A local average in the three-state Potts ferromagnet in a field on the square–hexagon–dodecagon lattice

The infinite square–hexagon–dodecagon lattice has sites A to L in each cell (x,y). The bonds are A–B, A–C, A–L(0,−1), B–D, B–K(1,−1), C–D, C–E, D–F, E–G, E–H, F–I, F–J, G–J(−1,0), G–K, H–I, H–K, I–L, J–L and their translates, where a bare letter means cell 0. Each site has a colour a, b or c. δᵢⱼ is 1 for equal colours, uᵢ is 1 for colour a, and both are otherwise 0. The Boltzmann weight has a factor (5/3)^δᵢⱼ for each bond and (4/3)^uᵢ for each site. Bound ⟨uᵢ⟩ on site D, averaged over the lattice's symmetries, in any periodic Gibbs state.

Bounds are rounded outwards (lower ones down, upper ones up), and the gaps between them come from the printed numbers.

Averaging over lattice symmetries and exchanging b and c keeps a state Gibbs. In a Gibbs state any finite set of free sites has Boltzmann probabilities given its boundary (the Dobrushin–Lanford–Ruelle equations), but the boundary's distribution is unknown. So any quantity's average lies between its least and greatest conditional mean, and terms that average to zero by symmetry may be added to it first. The tables give these conditional means, with one boundary state for each distinct row of means, and in each ⟨X⟩ is the wanted average.

Let site 0 = A be free, with the boundary 1 = B, 2 = C, 3 = L(0,−1). Take X = u₀ and Y = (u₁ + u₂ + u₃)/3. By symmetry ⟨X⟩ = ⟨Y⟩.
boundary | odds a:b:c | X | Y | X + (15/11)(X − Y) | X + (10/9)(X − Y)
aaa | 500:81:81 | 250/331 | 1 | 0.422 | 0.483
aab | 100:45:27 | 25/43 | 2/3 | 0.465 | 0.487
abb | 20:25:9 | 10/27 | 1/3 | 125/297 | 0.412
abc | 4:3:3 | 2/5 | 1/3 | 0.491 | 0.474
bbb | 36:125:27 | 9/47 | 0 | 0.453 | 0.404
bbc | 12:25:15 | 3/13 | 0 | 0.545 | 19/39
X + (15/11)(X − Y) is least at abb, so ⟨X⟩ ≥ 125/297. X + (10/9)(X − Y) is greatest at bbc, so ⟨X⟩ ≤ 19/39.

Let sites 0 = A and 1 = B be free, with the boundary 2 = C, 3 = L(0,−1), 4 = D, 5 = K(1,−1). Take X = (u₀ + u₁)/2 and Y = (u₂ + u₃ + u₄ + u₅)/4. By symmetry ⟨X⟩ = ⟨Y⟩.
boundary | X | Y | X + (13/15)(X − Y) | X + (23/31)(X − Y)
aaaa | 0.7038 | 1 | 0.447 | 0.4840
aaab | 0.594 | 3/4 | 0.459 | 0.478
aabb | 0.4736 | 1/2 | 0.451 | 0.454
aabc | 239/488 | 1/2 | 0.481 | 0.482
abab | 172/361 | 1/2 | 0.456 | 0.459
abac | 0.481 | 1/2 | 0.465 | 0.467
abbb | 221/622 | 1/4 | 0.44657 | 0.433
abbc | 211/562 | 1/4 | 0.484 | 0.469
abcc | 221/606 | 1/4 | 0.464 | 0.450
bbbb | 0.2416 | 0 | 0.451 | 0.421
bbbc | 39/148 | 0 | 0.492 | 0.459
bbcc | 81/314 | 0 | 0.482 | 0.449
bcbc | 5/18 | 0 | 0.519 | 0.4839
X + (13/15)(X − Y) is least at abbb, so ⟨X⟩ ≥ 0.4465. X + (23/31)(X − Y) is greatest at aaaa, so ⟨X⟩ ≤ 0.4840.

Let sites 0 = A, 1 = B and 2 = C be free, with the boundary 3 = L(0,−1), 4 = D, 5 = K(1,−1), 6 = E. Take X = u₀, Y = u₃, V = (u₁ + u₂ + u₃ + u₄ + u₅ + u₆)/6 and W = u₄. By symmetry ⟨X⟩ = ⟨Y⟩, ⟨X⟩ = ⟨V⟩ and ⟨Y⟩ = ⟨W⟩.
boundary | X | Y | V | W | X + (17/53)(X − Y) + (4/13)(X − V) + (5/93)(Y − W) | X + (4/13)(X − Y) + (7/27)(X − V) + (4/83)(Y − W)
aaaa | 0.64650 | 1 | 0.89794 | 1 | 0.4557 | 0.4725
aaab | 0.61115 | 1 | 0.69876 | 1 | 0.459 | 0.469
aabb | 0.5742 | 1 | 0.4991 | 1 | 0.461 | 0.463
aabc | 0.575 | 1 | 0.499 | 1 | 0.462 | 0.464
abaa | 0.5742 | 1 | 0.6658 | 0 | 0.463 | 0.468
abab | 215/402 | 1 | 0.464 | 0 | 0.461 | 0.458
abac | 0.54085 | 1 | 0.46889 | 0 | 0.469 | 0.466
abbb | 0.4942 | 1 | 197/750 | 0 | 0.457 | 0.447
abbc | 0.5016 | 1 | 0.2676 | 0 | 0.467 | 0.457
abcc | 0.5067 | 1 | 0.2722 | 0 | 0.474 | 0.464
baaa | 0.4514 | 0 | 0.7200 | 1 | 0.460 | 0.4725
baab | 0.412 | 0 | 0.519 | 1 | 0.457 | 0.463
baac | 0.417 | 0 | 0.520 | 1 | 0.465 | 0.470
babb | 0.373 | 0 | 0.318 | 1 | 0.456 | 0.454
babc | 0.3784 | 0 | 0.3198 | 1 | 0.464 | 0.462
bacc | 0.3823 | 0 | 0.3206 | 1 | 0.470 | 0.468
bbaa | 0.37323 | 0 | 0.48515 | 0 | 0.459 | 0.459
bbab | 258/773 | 0 | 0.284 | 0 | 0.456 | 0.449
bbac | 0.344 | 0 | 0.290 | 0 | 0.471 | 0.464
bbbb | 0.296 | 0 | 0.084 | 0 | 0.456 | 0.442
bbbc | 0.3068 | 0 | 0.0897 | 0 | 0.472 | 0.457
bbcc | 0.3161 | 0 | 0.0948 | 0 | 0.486 | 0.471
bcaa | 0.3823 | 0 | 0.4873 | 0 | 0.473 | 0.4727
bcab | 0.3486 | 0 | 0.2909 | 0 | 0.478 | 0.471
bcac | 0.3485 | 0 | 0.2872 | 0 | 0.479 | 0.472
bcbc | 0.31675 | 0 | 0.09135 | 0 | 0.488 | 0.47265
bccc | 0.3155 | 0 | 0.0874 | 0 | 0.487 | 0.472
X + (17/53)(X − Y) + (4/13)(X − V) + (5/93)(Y − W) is least at aaaa, so ⟨X⟩ ≥ 0.4557. X + (4/13)(X − Y) + (7/27)(X − V) + (4/83)(Y − W) is greatest at bcaa, so ⟨X⟩ ≤ 0.4727.

Using every such identity gives a linear program for the boundary states' probabilities. Each row below adds one set of free sites, which replaces any that it contains. Gaps are relative to |⟨uᵢ⟩ − 1/3|, the distance from random states, which is 0.132 at the last row's midpoint.
region added | unknowns | ⟨uᵢ⟩ ≥ | ⟨uᵢ⟩ ≤ | gap | time
each single site | 14 | 0.420 | 0.487 | 51% | <0.01 s
A, B | 25 | 0.453 | 0.484 | 23% | <0.01 s
A, C | 50 | 0.458 | 0.474 | 12% | 0.01 s
L(0,−1), A | 75 | 0.459 | 0.474 | 11% | 0.02 s
A, B, C | 66 | 0.4610 | 0.4698 | 6.7% | 0.02 s
K(1,−1), A, B | 163 | 0.4629 | 0.4681 | 3.9% | 0.07 s
A, B, C, D | 139 | 0.4630 | 0.4681 | 3.9% | 0.04 s
A, B, C, D, E | 122 | 0.4645 | 0.4656 | 0.83% | 0.2 s
J(0,−1), L(0,−1), G(1,−1), K(1,−1), A, B | 198 | 0.4645 | 0.4656 | 0.83% | 0.6 s

In row 7, the range is [0.3255, 0.6190] from one region and its own symmetries alone, [0.4607, 0.4704] with identities between single sites and [0.4627, 0.4681] with those between pairs. With the weight (5/3)^(δᵢⱼ) changed to w^(δᵢⱼ), row 7 gives [0.4155, 0.4158] at w = 6/5, [0.4274, 0.4283] at w = 4/3, [0.5750, 0.6528] at w = 5/2 and [0.6228, 0.9354] at w = 4.